A sum of squares for the XY model in a field on a triangle

Each site has a spin ½ with Pauli matrices X, Y, Z, and a string is a product of these. Enclose the lowest eigenvalue E₀ of
  (a) H = X₁X₂ + X₁X₃ + X₂X₃ + Y₁Y₂ + Y₁Y₃ + Y₂Y₃ − 3X₁ − 3X₂ − 3X₃
  (b) H = 4X₁X₂ + 4X₁X₃ + 4X₂X₃ + 3Y₁Y₂ + 3Y₁Y₃ + 3Y₂Y₃ − 2Z₁ − 2Z₂ − 2Z₃
  (c) H = X₁X₂ + X₁X₃ + X₂X₃ + 2Y₁Y₂ + 2Y₁Y₃ + 2Y₂Y₃ − 2X₁ − 2X₂ − 2X₃

Bounds are rounded outwards (lower ones down, upper ones up). Unless stated otherwise, percentages come from the rounded numbers as printed.

(a) Giving each term its own lowest eigenvalue, E₀ ≥ −15. The aim is to write the energy as a constant plus squares A†A, whose means cannot be negative. H is unchanged by the site permutations (1 2 3) and (1 2). Average the ground state over the group that these generate, and write ≃ between operators that then have equal means. Then H ≃ 3X₁X₂ + 3Y₁Y₂ − 9X₁. In A†A, two strings with real coefficients leave a cross term only if they commute, and a relative factor i reverses that. Take
  A₁ = 3 + 6X₂X₃ − 2X₂ − 6X₃ + 2iZ₂Y₃ + iY₁Z₂X₃ − 4Z₂Z₃
    A₁†A₁ = 106 + 60X₂X₃ − 84X₂ − 76X₃ + 12Y₁Y₂ + 40Y₂Y₃ − 4Y₁Y₂X₃ + 8Y₁Y₃ ≃ 106 + 60X₁X₂ − 160X₁ + 60Y₁Y₂ − 4Y₁Y₂X₃
Let W = A₁†A₁, and compare it with the energy term by term:
operator | coefficient in W | in 20H
X₁X₂ | 60 | 60
Y₁Y₂ | 60 | 60
X₁ | −160 | −180
Y₁Y₂X₃ | −4 | 0
1 | 106 | 0
So 20H ≃ W − 106 − 20X₁ + 4Y₁Y₂X₃. As ⟨W⟩ ≥ 0 and no string's mean exceeds 1 in size, E₀ ≥ (−106 − 20 − 4)/20 = −13/2 = −6.5.

For an upper bound, take the state (unnormalized, with Z = 1 on ↑):
  3|↑↑↑⟩ + 2|↑↑↓⟩ + 2|↑↓↑⟩ + 2|↑↓↓⟩ + 2|↓↑↑⟩ + 2|↓↑↓⟩ + 2|↓↓↑⟩ + 3|↓↓↓⟩ on sites 1, 2 and 3, with ⟨X₁⟩ = ⟨X₂⟩ = ⟨X₃⟩ = ⟨X₁X₂⟩ = ⟨X₁X₃⟩ = ⟨X₂X₃⟩ = 20/21, ⟨Y₁Y₂⟩ = ⟨Y₁Y₃⟩ = ⟨Y₂Y₃⟩ = −4/21
This gives ⟨H⟩ = 20/21 + 20/21 + 20/21 − 4/21 − 4/21 − 4/21 − 3·(20/21) − 3·(20/21) − 3·(20/21) = −44/7 ≤ −6.2857.

Hence −6.5 ≤ E₀ ≤ −6.2857, a gap of 3.4% of the trial energy's depth below the spectrum's mean (at 0). Numerically (uncertified) E₀ ≈ −6.2915, so the lower bound has 97% of the slack.

(b) Term by term, E₀ ≥ −27. Average as before. Then H ≃ 12X₁X₂ + 9Y₁Y₂ − 6Z₁. Take
  A₁ = 4X₁X₃ − 2iY₁X₂ + 4iZ₁Y₂X₃ + iX₁Y₂Z₃ − 4Z₁Z₃
    A₁†A₁ = 53 + 16Z₁X₂X₃ + 40Y₁Y₂ + 40Y₂Y₃ + 40Y₁Y₃ + 16X₁Z₂X₃ − 4Z₁Z₂Z₃ + 16X₁X₂Z₃ ≃ 53 + 48Z₁X₂X₃ + 120Y₁Y₂ − 4Z₁Z₂Z₃
  A₂ = 3 + 3X₁X₂ + 3X₁X₃ + X₂X₃ − 2Z₁ + 2iX₁Y₂ + 2iX₁Y₃
    A₂†A₂ = 40 + 24X₁X₂ + 24X₁X₃ + 24X₂X₃ − 12Z₁ − 12Z₂ − 12Z₃ − 4Z₁X₂X₃ − 4X₁Z₂X₃ − 4X₁X₂Z₃ + 8Y₁Y₂ + 8Y₁Y₃ + 8Y₂Y₃ ≃ 40 + 72X₁X₂ − 36Z₁ − 12Z₁X₂X₃ + 24Y₁Y₂
Let W = A₁†A₁ + 4A₂†A₂:
operator | in W | in 24H
X₁X₂ | 4·72 = 288 | 288
Y₁Y₂ | 120 + 4·24 = 216 | 216
Z₁ | 4·(−36) = −144 | −144
Z₁X₂X₃ | 48 + 4·(−12) = 0 | 0
Z₁Z₂Z₃ | −4 | 0
1 | 53 + 4·40 = 213 | 0
So 24H ≃ W − 213 + 4Z₁Z₂Z₃. Thus E₀ ≥ (−213 − 4)/24 = −217/24 ≥ −9.0417.

For an upper bound, take the state:
  |↑↓↑⟩ − |↓↑↑⟩ on sites 1, 2 and 3, with ⟨Z₁⟩ = ⟨Z₂⟩ = ⟨X₁X₃⟩ = ⟨Y₁Y₃⟩ = ⟨X₂X₃⟩ = ⟨Y₂Y₃⟩ = 0, ⟨Z₃⟩ = 1, ⟨X₁X₂⟩ = ⟨Y₁Y₂⟩ = −1
This gives ⟨H⟩ = 4·(−1) + 3·(−1) − 2 = −9.

Hence −9.0417 ≤ E₀ ≤ −9, a gap of 0.46% of the trial energy's depth below the spectrum's mean (at 0). Numerically E₀ ≈ −9.0000, so the lower bound has all of the slack. Of the unrounded lower bound's slack in the ground state, in shares rounded to add up, the squares in turn hold 100%, 0%, and the leftover terms 0%.

(c) Term by term, E₀ ≥ −15. Average as before. Then H ≃ 3X₁X₂ + 6Y₁Y₂ − 6X₁. Take
  A₁ = 2 − X₁X₂ + 5Y₁Y₂ + 3Y₁Y₃ + 9Y₂Y₃ + 3X₁ + 2X₃ + 2iZ₁Y₂ + 7iY₂Z₃ + 4iZ₂Y₃ − 2iY₁Z₂X₃ − 3Z₂Z₃
    A₁†A₁ = 215 − 4X₁X₂ + 86Y₁Y₂ + 90Y₁Y₃ + 94Y₂Y₃ − 8X₁ − 142X₃ − 40Z₂Z₃ + 10Z₁Z₂ − 120X₂ − 12X₁X₂X₃ − 4X₁Z₂Z₃ + 34X₁Y₂Y₃ − 22Y₁Y₂X₃ − 12Y₁X₂Y₃ + 130X₂X₃ + 12X₁X₃ + 12Z₁Z₂X₃ + 28Z₁Z₃ − 12Z₁X₂Z₃ ≃ 215 + 138X₁X₂ + 270Y₁Y₂ − 270X₁ − 2Z₁Z₂ − 12X₁X₂X₃ − 4Z₁Z₂X₃
Let W = A₁†A₁:
operator | in W | in 45H
X₁X₂ | 138 | 135
Y₁Y₂ | 270 | 270
X₁ | −270 | −270
Z₁Z₂ | −2 | 0
X₁X₂X₃ | −12 | 0
Z₁Z₂X₃ | −4 | 0
1 | 215 | 0
So 45H ≃ W − 215 − 3X₁X₂ + 2Z₁Z₂ + 12X₁X₂X₃ + 4Z₁Z₂X₃. Thus E₀ ≥ (−215 − 3 − 2 − 12 − 4)/45 = −236/45 ≥ −5.2445.

For an upper bound, take these blocks side by side:
  |↑↓⟩ − |↓↑⟩ on sites 1 and 3, with ⟨X₁⟩ = ⟨Y₁⟩ = ⟨X₃⟩ = ⟨Y₃⟩ = 0, ⟨X₁X₃⟩ = ⟨Y₁Y₃⟩ = −1
  |↑⟩ + |↓⟩ on site 2, with ⟨X₂⟩ = 1, ⟨Y₂⟩ = 0
A term's mean is the product of its parts' means in the blocks. This gives ⟨H⟩ = −1 + 2·(−1) − 2 = −5.

Hence −5.2445 ≤ E₀ ≤ −5, a gap of 4.9% of the trial energy's depth below the spectrum's mean (at 0). Numerically E₀ ≈ −5.0000, so the lower bound has all of the slack.